Weighted clusters for the spin-1/2 Heisenberg model in a field on the doubled body-centred cubic lattice, J = (1, 1), h = 2

Spins 1/2 sit on the infinite doubled body-centred cubic lattice (two copies, or layers, joined site by site). Its 3D cell has two sites (A1, A2), and A1(1,0,0) is A1 shifted by (1,0,0) cells. Each cell's nine bonds form two symmetry classes:
class 1, J₁ = 1: A1–A1(1,0,0), A1–A1(0,1,0), A1–A1(0,0,1), A1–A1(1,1,1), A2–A2(1,0,0), A2–A2(0,1,0), A2–A2(0,0,1), A2–A2(1,1,1) (in a layer, making separate nets)
class 2, J₂ = 1: A1–A2 (rungs, making dimers)
H = Σ J Sᵢ·Sⱼ − h Σ Sᶻᵢ counts each bond once, with h = 2 and ħ = 1. Bound the ground-state energy per site, e.

Bounds are rounded outwards (lower ones down, upper ones up), and a tiny safety margin can shift even round values. Gaps and percentages come from the printed numbers.

Let c₁, c₂ be the means of ⟨S·S⟩ over each class and m that of ⟨Sᶻ⟩ over the sites. Then e = 4c₁ + 0.5 c₂ − 2m. Let each bond take the field (2/9)|J| from each end. One bond splits by its total Sᶻ, with levels −0.75, 0.25, 1/36, 17/36. Term by term, e ≥ −(9/2) × 0.75 = −3.3750.

Any state bounds e from above. These repeat a unit along the given cell vectors, perhaps with commuting or disjoint gates on top, so that interval arithmetic can evaluate them on the infinite lattice.
optimized unit | repeated by | e ≤
four unentangled spins | (1,1,0) (1,0,1) (0,1,1) | −1.2361
four spins with 18 commuting gates exp(−iθSᶻSᶻ), one a bond, in local axes | (1,1,0) (1,0,1) (0,1,1) | −1.3547
one 16-site cluster | (2,2,2) (1,0,−1) (0,2,0) | −1.2961
one 16-site cluster joined by four 4-site gates | (2,2,2) (1,0,−1) (0,2,0) | −1.3251

For Anderson's cluster bound, spread one cell's total couplings, 8 for c₁, 1 for c₂ and −4 for m, over the matching terms in a cluster, to make an operator W. Averaged over its symmetry copies, ⟨W⟩ = 2e in the ground state, so e ≥ λ/2 for its lowest eigenvalue λ. The weights can be tuned, and other terms added with weights that cancel over equivalent places, since neither changes that average. These are six of 43 clusters tried with tuned weights, each the best trade-off of bound and simplicity in its size range, except V, picked as a weaker contrast:
I, a class-1 square with one of its 26 neighbours: A1, A1(1,0,0), A1(1,1,0), A1(0,1,0), A2(0,1,0)
II, A1 with six of its nine neighbours: A1, A1(−1,0,0), A1(1,0,0), A1(0,−1,0), A1(0,0,−1), A1(1,1,1), A2
III, A1 with eight of its nine neighbours: A1, A1(−1,0,0), A1(0,−1,0), A1(0,0,−1), A1(1,1,1), A1(0,1,0), A1(0,0,1), A1(−1,−1,−1), A2
IV, A1 with its nine neighbours: A1, A2, A1(1,0,0), A1(−1,0,0), A1(0,1,0), A1(0,−1,0), A1(0,0,1), A1(0,0,−1), A1(1,1,1), A1(−1,−1,−1)
V, a class-1 square with six of its 26 neighbours and two further sites: A1, A1(1,0,0), A1(1,1,0), A1(0,1,0), A2, A2(1,1,0), A2(1,0,0), A2(0,1,0), A1(0,0,−1), A1(1,1,1), A2(0,0,−1), A2(1,1,1)
VI, a class-2 bond with twelve of its 16 neighbours: A1, A2, A1(−1,0,0), A2(−1,0,0), A1(1,0,0), A1(0,−1,0), A1(0,0,−1), A1(1,1,1), A2(0,−1,0), A2(0,0,−1), A2(1,1,1), A1(0,1,0), A1(0,0,1), A1(−1,−1,−1)

The table has certified lower bounds on e, with the number of free weights in brackets. The gap is from a row's best bound to the best trial state's energy, relative to that energy's magnitude, 1.3547.
cluster | sites | bonds by class | equal weights | tuned weights | added pair terms | added three-site terms | gap | seconds
I | 5 | 4+1 | −2.2465 | −2.0455 (4) | −2.0448 (6) | −2.0437 (10) | 51% | 0.2
II | 7 | 5+1 | −2.2236 | −1.6027 (6) | −1.6027 (16) | −1.6027 (39) | 18% | 0.7
III | 9 | 7+1 | −2.1846 | −1.5044 (6) | −1.5044 (20) | −1.5044 (77) | 11% | 1
IV | 10 | 8+1 | −2.1751 | −1.4751 (2) | none free | none free | 8.9% | 2
V | 12 | 16+6 | −1.7969 | −1.6589 (2) | −1.6314 (8) | −1.5999 (26) | 18% | 8
VI | 14 | 12+5 | −1.9528 | −1.4710 (7) | −1.4584 (21) | not run | 7.7% | 16
On VI, tuned weights close 81% of the gap from −1.9528 and added pair terms 2.1%. The 10 sites of IV beat the 12 of V by 0.1248.

Number the sites of IV from 1 to 10. Each row's terms share its weight evenly.
for | terms | equal weight | mean in a ground state of that W | tuned weight
c₁ | 1–3, 1–4, 1–5, 1–6, 1–7, 1–8, 1–9, 1–10 | 8 | −0.306 | 8
c₂ | 1–2 | 1 | −0.306 | 1
m | 1 | −0.4 | −0.400 | −2.2
m | 2 | −0.4 | 0.489 | −0.2
m | 3, 4, 5, 6, 7, 8, 9, 10 | −3.2 | 0.489 | −1.6
Equal weights let m be −0.400 on site 1 but 0.489 on the equivalent site 2. Tuning gives these two terms the weights −2.2 and −0.20, and both means become 0.100 in a mixture of the tuned W's lowest states. For total Sᶻ = −1, 0, 1, 2, 3, W's lowest levels are −2.9223, −2.9426, −2.9500, −2.9413, −2.9116, and no other sector goes below the least of them. With these rounded weights, interval Cholesky factorization proves W ≥ −2.9501, so e ≥ −1.4751.

The best lower bound is the table's entry for VI with added pair terms, whose certificate isn't printed. So −1.4584 ≤ e ≤ −1.3547, which is 0.1186 to 0.2223 below the unentangled state's −1.2361.
uncertified mean | optimum of cluster VI | best trial state | difference × coefficient in e
c₁ | −0.2847 | −0.2573 | 0.1096
c₂ | −0.2806 | −0.2573 | 0.0117
m | 0.0897 | 0.0985 | −0.0176
The last column adds up to 0.1037, which is cluster VI's gap.

Retuning cluster IV, without added terms, at other values of h gives these bounds, beside its uncertified means:
h | e ≥ | c₁ | c₂ | m
0.5 | −1.3813 | −0.30 | −0.30 | 0.02
1 | −1.3998 | −0.30 | −0.30 | 0.05
1.5 | −1.4309 | −0.29 | −0.29 | 0.07
2.5 | −1.5301 | −0.27 | −0.27 | 0.12
3 | −1.5978 | −0.26 | −0.26 | 0.15
4 | −1.7751 | −0.22 | −0.22 | 0.20
Used as a trial state at another h, the original ground state has energy e + (−m)(h − 2), which can't be below that row's bound. Since e ≤ −1.3547, h = 4 gives m ≤ (−1.7751 + 1.3547)/(−2) ≤ 0.211 and h = 0.5 gives m ≥ (−1.3813 + 1.3547)/1.5 ≥ −0.018.